A donor with 43 nuclei, in a field

An electron spin 1/2 has H = 100 Sᶻ + Σ A S·I (model values, MHz) with 1 × ³¹P (I = 1/2, A = 24), 6 × ²⁹Si (I = 1/2, A = 5), 12 × ²⁹Si (I = 1/2, A = 3) and 24 × ²⁹Si (I = 1/2, A = 1). Bound the lowest energy E at M = Sᶻ + Σ Iᶻ = −9, 0 and 7.

Bounds are rounded outwards (lower ones down, upper ones up), and the pieces' minima and the coefficients in Hψ/ψ are rounded down. Gains and percentages come from the printed bounds.

A star of bonds has no sign problem, so by Perron–Frobenius each group's total spin K is maximal in the lowest state, K = (1/2, 3, 6, 12). Give each a piece A S·K + βSᶻ − μm, with m = Sᶻ + Kᶻ. These sum to H − μM if Σβ = 100 + 3μ, and then E ≥ μM + the sum of their minima. Their lower Breit–Rabi levels are −A/4 − μm − ½√(A²(K+½)² + 2Aβm + β²), or AK/2 ± β/2 − μm in the stretched states m = ±(K+½). With μ = 0, β = (65, 21, 12, 2) gives E ≥ −40.645 − 19.085 − 15.918 − 7.431 = −83.079 at every M.

Barta's bound is E ≥ min Hψ/ψ for any ψ > 0, with the off-diagonal elements made negative. View a group as 2K qubits with n up, and take ψ = Π zⁿ. To the diagonal energy, flip-flops add −Σ|A|z(2K − n)/2 with the electron up, and −Σ|A|n/(2z) with it down.

M = −9. The basis state Sᶻ = −1/2, Kᶻ = (1/2, 3, 0, −12) gives E ≤ −(100 + 24×1/2 + 5×3 − 1×12)/2 = −57.5. With μ = −1.25 the minima are:
  A = 24, β = 35.25, at m = 0: −6 − ½√(24² + 35.25²) ≥ −27.323
  A = 5, β = 14, at m = 5/2: −1.25 + 3.125 − ½√(17.5² + 350 + 14²) ≥ −12.722
  A = 3, β = 29, at m = −1/2: −0.75 − 0.625 − ½√(19.5² − 87 + 29²) ≥ −18.215
  A = 1, β = 18, at m = −23/2: −0.25 − 14.375 − ½√(12.5² − 414 + 18²) ≥ −18.695
So E ≥ −27.323 − 12.722 − 18.215 − 18.695 + 11.25 = −65.705. With z = (2.5, 2.5, 1.8, 0.27), Hψ/ψ is at least:
  electron up, Σn = 12: −81.64 + 42n₁ + 8.75n₂ + 4.2n₃ + 0.635n₄, least at (0, 0, 0, 12): −74.02
  electron down, Σn = 13: −21.5 − 16.8n₁ − 3.5n₂ − 2.334n₃ − 2.352n₄, least at (1, 6, 0, 6): −73.412
So E ≥ −74.02 by Barta. Diagonalizing 279 states certifies [−60.632, −60.631], with ⟨Kᶻ⟩ ≈ (0.46, 2.50, 0.37, −11.87).

M = 0. The basis state Sᶻ = −1/2, Kᶻ = (1/2, 3, 6, −9) gives E ≤ −(100 + 24×1/2 + 5×3 + 3×6 − 1×9)/2 = −68. With μ = −0.64 the minima are:
  A = 24, β = 47, at m = 0: −6 − ½√(24² + 47²) ≥ −32.387
  A = 5, β = 11, at m = 5/2: −1.25 + 1.6 − ½√(17.5² + 275 + 11²) ≥ −12.900
  A = 3, β = 13, at m = 9/2: −0.75 + 2.88 − ½√(19.5² + 351 + 13²) ≥ −12.873
  A = 1, β = 27.08, at m = −17/2: −0.25 − 5.44 − ½√(12.5² − 460.36 + 27.08²) ≥ −16.049
So E ≥ −32.387 − 12.900 − 12.873 − 16.049 = −74.209. With z = (2.5, 2.5, 2.5, 2.5), Hψ/ψ is at least:
  electron up, Σn = 21: −121 + 42n₁ + 8.75n₂ + 5.25n₃ + 1.75n₄, least at (0, 0, 0, 21): −84.25
  electron down, Σn = 22: −21.5 − 16.8n₁ − 3.5n₂ − 2.1n₃ − 0.7n₄, least at (1, 6, 12, 3): −86.6
So E ≥ −86.6 by Barta. Diagonalizing 364 states certifies [−69.8571, −69.8570], with ⟨Kᶻ⟩ ≈ (0.49, 2.96, 5.89, −8.86).

M = 7. The basis state Sᶻ = −1/2, Kᶻ = (1/2, 3, 6, −2) gives E ≤ −(100 + 24×1/2 + 5×3 + 3×6 − 1×2)/2 = −71.5. With μ = −0.5 the minima are:
  A = 24, β = 49, at m = 0: −6 − ½√(24² + 49²) ≥ −33.281
  A = 5, β = 13, at m = 5/2: −1.25 + 1.25 − ½√(17.5² + 325 + 13²) ≥ −14.145
  A = 3, β = 9, at m = 9/2: −0.75 + 2.25 − ½√(19.5² + 243 + 9²) ≥ −11.769
  A = 1, β = 27.5, at m = −5/2: −0.25 − 1.25 − ½√(12.5² − 137.5 + 27.5²) ≥ −15.420
So E ≥ −33.281 − 14.145 − 11.769 − 15.420 − 3.5 = −78.115. With z = (2.97, 2.97, 3.76, 13.3), Hψ/ψ is at least:
  electron up, Σn = 28: −285.97 + 47.64n₁ + 9.925n₂ + 7.14n₃ + 7.15n₄, least at (0, 0, 12, 16): −85.89
  electron down, Σn = 29: −21.5 − 16.041n₁ − 3.342n₂ − 1.899n₃ − 0.538n₄, least at (1, 6, 12, 10): −85.761
So E ≥ −85.89 by Barta. Diagonalizing 323 states certifies [−73.4726, −73.4725], with ⟨Kᶻ⟩ ≈ (0.49, 2.95, 5.86, −1.82).

Each bound's distance from the upper end of E's enclosure, relative to that end's gain below the basis state. The last two bounds optimize a log ψ that is quadratic in the n's:
M | gain | pieces | Barta | quadratic, lower | quadratic, upper
−9 | 3.131 | 162% | 428% | −61.27 (20%) | −60.614 (0.54%)
0 | 1.857 | 234% | 902% | −70.87 (55%) | −69.8483 (0.47%)
7 | 1.9725 | 235% | 630% | −74.52 (53%) | −73.4625 (0.51%)